An exciton in a polarizable monolayer

The Rytova–Keldysh attraction with screening length r₀ = 2 is v = ∫₀^∞ e^(−t) dt/√(r² + 4t²). In excitonic units the relative motion in the continuum plane has H = −½∇² + V, with V = −v. Enclose E, the lowest level with angular momentum m = 3.

Bounds are rounded outwards (lower ones down, upper ones up), and coefficients so as to lower each tangent and raise the parabola. Gaps and percentages come from the printed numbers.

On radial functions, with measure r dr, H = −½(d²/dr² + (1/r)d/dr) + 4.5/r² + V. Near 0, v ≈ 0.5 ln(2.246/r) + 0.25r, and far out v ≈ 1/r − 4/r³. Since V ≥ −1/r, the Coulomb level with no nodes, n = 7/2, gives E ≥ −1²/(2·3.5²) = −2/49. V is convex in 1/r, so it lies above its tangent at r = 13, −0.00273 − 0.9445/r. Hence E ≥ −0.00273 − 0.9445²/(2·3.5²) ≥ −0.03915. V is concave in r², so it lies below the parabola −0.0916 + 0.0001173r² that touches at r = 16. Its frequency is ω = √0.0002346, so E ≤ −0.0916 + 4ω ≤ −0.0303.

The positive function ψ = r³ (r + 1.7)^(0.1649) exp(−0.277r) has
  Hψ/ψ = V − 0.0383645 + 0.63/r + 0.3851773/(r + 1.7) + 0.068853995/(r + 1.7)².
Interval arithmetic shows that this exceeds −0.039 everywhere, so by Barta's theorem E does too.
Some values, each from the unrounded v:
r | r·v | V | tangent | parabola | Hψ/ψ
0.4 | 0.379 | −0.949 | −2.36 | −0.0916 | 0.787
1 | 0.592 | −0.592 | −0.947 | −0.0915 | 0.151
4 | 0.881 | −0.220 | −0.239 | −0.0897 | −0.0315
7 | 0.945 | −0.135 | −0.138 | −0.0859 | −0.0381
10 | 0.968 | −0.0968 | −0.0972 | −0.0799 | −0.0388
20 | 0.991 | −0.0495 | −0.0500 | −0.0447 | −0.0385
40 | 0.998 | −0.0249 | −0.0263 | 0.0961 | −0.0383
70 | 0.999 | −0.0143 | −0.0162 | 0.483 | −0.0383

Temple's E ≥ ⟨H⟩ − variance/(ρ − ⟨H⟩) needs a floor ρ under all but one level of m = 3. The tangent at r = 21, with n = 9/2, gives −0.00076 − 0.9757²/(2·4.5²) ≥ −0.02427. That is used as ρ. The trial φ = r³ (1 + 0.33r)exp(−0.33r) has Hφ = r³ (0.4356 − 0.0179685r)exp(−0.33r) + Vφ, so ⟨H⟩ ≈ 0.0363000 − 0.0747856 = −0.0384856, the first term being kinetic, with variance 5.179e-6. Subtracting 5.179e-6/0.01422 gives E ≥ −0.03885.

Lehmann's and Ritz's bounds from r³ (1 + αr)exp(−αr), with a geometric sequence of α chosen afresh in each row. The moments (uncertified) are Ritz's, and the variance is that of the mixture with the highest Temple bound. Gaps are relative to the binding at the best upper bound.
functions | first α | ratio | ⟨r⟩ | ⟨v⟩ | variance | lower | upper | gap/binding | seconds, given the α
1 | 0.33 | – | 14.6 | 0.0748 | 5.2e-6 | −0.03885 | −0.03848 | 0.0096 | 0.006
2 | 0.28 | 1.5 | 15.2 | 0.0734 | 9.7e-7 | −0.038591 | −0.038539 | 0.0013 | 0.007
3 | 0.33 | 1.2 | 14.9 | 0.0741 | 3.1e-7 | −0.038570 | −0.038554 | 4.1e-4 | 0.008
5 | 0.3 | 1.3 | 15.0 | 0.0738 | 3.3e-9 | −0.03856191 | −0.03856175 | 4.1e-6 | 0.01
8 | 0.3 | 1.2 | 15.0 | 0.0738 | 1.3e-9 | −0.038561824 | −0.038561807 | 4.4e-7 | 0.1

So −0.038561824 ≤ E ≤ −0.038561807. Half of the variance comes from r < 5.2 with one function, and from r < 32 with 8. Relative to the binding energy, the earlier lower bounds fall short of the best upper one by 5.8% (Coulomb), 1.5% (tangent) and 1.1% (Barta). With reduced mass 0.2 and mean permittivity 3, the units are 0.794 nm and 605 meV, and the binding is about 23.3 meV.

Varying r₀:
r₀ | tangent | parabola | lower | upper
0.7 | −0.04057 | −0.031 | −0.040425 | −0.040424
1.4 | −0.03991 | −0.0307 | −0.039514 | −0.039513
2 | −0.03915 | −0.0303 | −0.038562 | −0.038561
2.8 | −0.038 | −0.0297 | −0.037234 | −0.037233
5.6 | −0.03403 | −0.0273 | −0.033001 | −0.033000